Proving the ground-state spin of the complete graph on 6 sites as a site energy varies

The six sites have one orbital each, and the 15 bonds are 1–2–3–4–5–6, 1–3, 1–4, 1–5, 1–6, 2–4, 2–5, 2–6, 3–5, 3–6 and 4–6. The Hamiltonian is H = −t Σ hᵢⱼ + U Σ nᵢ↑nᵢ↓, where hᵢⱼ = Σσ (c†ᵢσ cⱼσ + h.c.) hops along a bond. Here t = 1 and U = 8, so energies are in units of t.

Let H(λ) be this Hamiltonian with the energy of sites 2, 3 and 4 lowered by λ. E(S) is the finite model's lowest energy with six electrons and total spin S. Which spin is lowest at each point of 2 ≤ λ ≤ 5?

Lower bounds are rounded down, intervals where the spin is proved are rounded inwards, and those that contain a crossing outwards. Percentages come from the printed intervals.

Values on a grid prove nothing in between, but each E is a minimum of functions linear in λ, and so is concave. It therefore lies above the chord through any two lower bounds, between their points, and below the straight line ⟨H(λ)⟩ of any one trial state, whose slope is that state's occupation of the shifted sites, with a minus sign. The lower bounds below come from verified Cholesky factorizations (the numbers of multiplets are 175 for S = 0 and 189 for S = 1; 0.1 s in all), and the lines from the lowest state at each point, rounded upwards.

λ | E(0) ≥ | line above E(0) | E(1) ≥ | line above E(1) | other spins ≥
2 | −8.5267 | −2.3692 − 3.0786λ | −8.4286 | −2.1443 − 3.142λ | −7.9698
3.45 | −13.0372 | −2.188 − 3.1446λ | −13.0358 | −1.9384 − 3.2165λ | −12.6744
3.5 | −13.1945 | −2.1793 − 3.1471λ | −13.1967 | −1.928 − 3.2196λ | −12.8395
5 | −17.9757 | −1.8227 − 3.2305λ | −18.1023 | −1.4678 − 3.3268λ | −17.8974

The lines above E(1) from λ = 3.5 and 5 meet at λ ≈ 4.29291, at a height of −15.7495. The nearest rival chord, under E(0), is at −15.7219 there and clears both ends too, so S = 1 on that whole interval. Between λ = 3.45 and 3.5, the chord under E(1) minus the line −2.188 − 3.1446λ above E(0) goes from 0.00107 to −0.0026, which gives S = 0 from 3.45 up to 3.464. Between λ = 3.5 and 3.45, the chord under E(0) minus the line −1.928 − 3.2196λ above E(1) goes from 0.0021 to −0.00158, which gives S = 1 from 3.5 down to 3.472. The points were chosen one at a time, each near the middle of a long stretch that was still open. Using every interval's chords and the lines from its two ends, they decide this much:

point added | proved | share of the range left open
2 and 5 | S = 0 on (2, 2.67); S = 1 on (4.29, 5) | 54%
3.5 | S = 0 on (2, 3.419); S = 1 on (3.481, 5) | 2.1%
3.45 | S = 0 on (2, 3.464); S = 1 on (3.472, 5) | 0.27%

The singlet and the triplet cross somewhere in 3.464 ≤ λ ≤ 3.472. At λ = 3.45 their lines' slopes are −3.1446 and −3.2165, so raising λ favours the triplet.